Anderson's cluster bound for the quantum Blume–Capel model on the infinite face-centred cubic lattice

Each site is bonded to its twelve nearest neighbours. For spins 1, H = Σ J SᵢᶻSⱼᶻ + Σ D (Sᵢᶻ)² − Σ h Sᵢˣ. Enclose the ground-state energy per site, e₀, for
  (a) J = −1; D = 1; h = 6
  (b) J = −1; D = 1; h = 9
  (c) J = −1; D = 12; h = 3

Bounds are rounded outwards (lower ones down, upper ones up). Percentages come from the rounded numbers as printed.

(a) The lattice contains a tetrahedron, with bonds 1–2, 1–3, 1–4, 2–3, 2–4, 3–4. Let K be the same model on this cluster, with J = −4; D = 1; h = 6. Its couplings total ΣJ = −24, ΣD = 4, Σh = 24, which is what H has for 4 sites, counting half of each bond at a site. The lattice's symmetries reach every site and every bond, so all copies of K add up to a multiple of H. Hence e₀ is at least K's lowest level divided by that number of sites.

To avoid roots, write each coefficient as ψ times √2 for every site with Sᶻ = 0. No off-diagonal element is positive, so by Perron–Frobenius some ground state is nonnegative and has every symmetry. Up to the site permutations (1 2 3 4) and (1 2), and flipping all spins, the amplitudes (with their weights) are ψ₁ on ↑↑↑↑ (2), ψ₂ on ↑↑↑0 (16), ψ₃ on ↑↑↑↓ (8), ψ₄ on ↑↑00 (48), ψ₅ on ↑↑0↓ (48), ψ₆ on ↑↑↓↓ (6), ψ₇ on ↑000 (64), ψ₈ on ↑00↓ (48), ψ₉ on 0000 (16). The weight w counts the configurations that share an amplitude, times 2 for each site with Sᶻ = 0. K is symmetric for the squared norm Σ wψ², and ⟨K⟩ = Σ wψ(Kψ)/Σ wψ². On the amplitudes, K acts as
  (Kψ)₁ = −20ψ₁ − 24ψ₂
  (Kψ)₂ = −3ψ₁ − 9ψ₂ − 3ψ₃ − 18ψ₄
  (Kψ)₃ = −6ψ₂ + 4ψ₃ − 18ψ₅
  (Kψ)₄ = −6ψ₂ − 2ψ₄ − 6ψ₅ − 12ψ₇
  (Kψ)₅ = −3ψ₃ − 6ψ₄ + 7ψ₅ − 3ψ₆ − 12ψ₈
  (Kψ)₆ = −24ψ₅ + 12ψ₆
  (Kψ)₇ = −9ψ₄ + ψ₇ − 9ψ₈ − 6ψ₉
  (Kψ)₈ = −12ψ₅ − 12ψ₇ + 6ψ₈
  (Kψ)₉ = −24ψ₇
For any positive ψ, the lowest level is a weighted average of the entry-by-entry ratios Kψ/ψ, as the overlap of ψ with that nonnegative ground state shows. So the least ratio is a lower bound (Barta). ψ = (83, 25, 8, 10, 5, 4, 6, 4, 6) gives Kψ = (−2260, −678, −208, −272, −109, −72, −156, −108, −144), so e₀ ≥ (−2260/83)/4 = −565/83 ≥ −6.8073.

For an upper bound, give every site the unnormalized amplitudes (9, 3√2, 1) on ↑, 0, ↓, with ⟨Sᶻ⟩ = 4/5, ⟨(Sᶻ)²⟩ = 41/50 and ⟨Sˣ⟩ = 3/5. With 6 bonds per site, e₀ ≤ −6·(4/5)·(4/5) + 41/50 − 6·(3/5) = −6.62.

Hence −6.8073 ≤ e₀ ≤ −6.62, a gap of 2.6% of the trial energy's depth below the spectrum's mean (at 2/3).

(b) The lattice contains a tetrahedron, with bonds 1–2, 1–3, 1–4, 2–3, 2–4, 3–4. Let K be the same model on this cluster, with J = −4; D = 1; h = 9. Its couplings total ΣJ = −24, ΣD = 4, Σh = 36, which is what H has for 4 sites.

Now
  (Kψ)₁ = −20ψ₁ − 36ψ₂
  (Kψ)₂ = −(9/2)ψ₁ − 9ψ₂ − (9/2)ψ₃ − 27ψ₄
  (Kψ)₃ = −9ψ₂ + 4ψ₃ − 27ψ₅
  (Kψ)₄ = −9ψ₂ − 2ψ₄ − 9ψ₅ − 18ψ₇
  (Kψ)₅ = −(9/2)ψ₃ − 9ψ₄ + 7ψ₅ − (9/2)ψ₆ − 18ψ₈
  (Kψ)₆ = −36ψ₅ + 12ψ₆
  (Kψ)₇ = −(27/2)ψ₄ + ψ₇ − (27/2)ψ₈ − 9ψ₉
  (Kψ)₈ = −18ψ₅ − 18ψ₇ + 6ψ₈
  (Kψ)₉ = −36ψ₇
ψ = (92, 42, 19, 24, 14, 11, 18, 14, 18) gives Kψ = (−3352, −3051/2, −680, −876, −505, −372, −657, −492, −648), so e₀ ≥ (−73/2)/4 = −73/8 = −9.125.

For an upper bound, give every site the unnormalized amplitudes (7, 4√2, 2) on ↑, 0, ↓, with ⟨Sᶻ⟩ = 9/17, ⟨(Sᶻ)²⟩ = 53/85 and ⟨Sˣ⟩ = 72/85. With 6 bonds per site, e₀ ≤ −6·(9/17)·(9/17) + 53/85 − 9·(72/85) = −2509/289 ≤ −8.6816.

Hence −9.125 ≤ e₀ ≤ −8.6816, a gap of 4.7% of the trial energy's depth below the spectrum's mean (at 2/3).

(c) The lattice contains a tetrahedron, with bonds 1–2, 1–3, 1–4, 2–3, 2–4, 3–4. Let K be the same model on this cluster, with J = −4; D = 12; h = 3. Its couplings total ΣJ = −24, ΣD = 48, Σh = 12, which is what H has for 4 sites.

Now
  (Kψ)₁ = 24ψ₁ − 12ψ₂
  (Kψ)₂ = −(3/2)ψ₁ + 24ψ₂ − (3/2)ψ₃ − 9ψ₄
  (Kψ)₃ = −3ψ₂ + 48ψ₃ − 9ψ₅
  (Kψ)₄ = −3ψ₂ + 20ψ₄ − 3ψ₅ − 6ψ₇
  (Kψ)₅ = −(3/2)ψ₃ − 3ψ₄ + 40ψ₅ − (3/2)ψ₆ − 6ψ₈
  (Kψ)₆ = −12ψ₅ + 56ψ₆
  (Kψ)₇ = −(9/2)ψ₄ + 12ψ₇ − (9/2)ψ₈ − 3ψ₉
  (Kψ)₈ = −6ψ₅ − 6ψ₇ + 28ψ₈
  (Kψ)₉ = −12ψ₇
ψ = (2, 3, 1, 7, 2, 1, 23, 5, 96) gives Kψ = (12, 9/2, 21, −13, 26, 32, −66, −10, −276), so e₀ ≥ (−23/8)/4 = −23/32 ≥ −0.7188.

For an upper bound, give every site the unnormalized amplitudes (1, 4√2, 1) on ↑, 0, ↓, with ⟨Sᶻ⟩ = 0, ⟨(Sᶻ)²⟩ = 1/17 and ⟨Sˣ⟩ = 8/17. With 6 bonds per site, e₀ ≤ 12·(1/17) − 3·(8/17) = −12/17 ≤ −0.7058.

Hence −0.7188 ≤ e₀ ≤ −0.7058, a gap of 0.15% of the trial energy's depth below the spectrum's mean (at 8).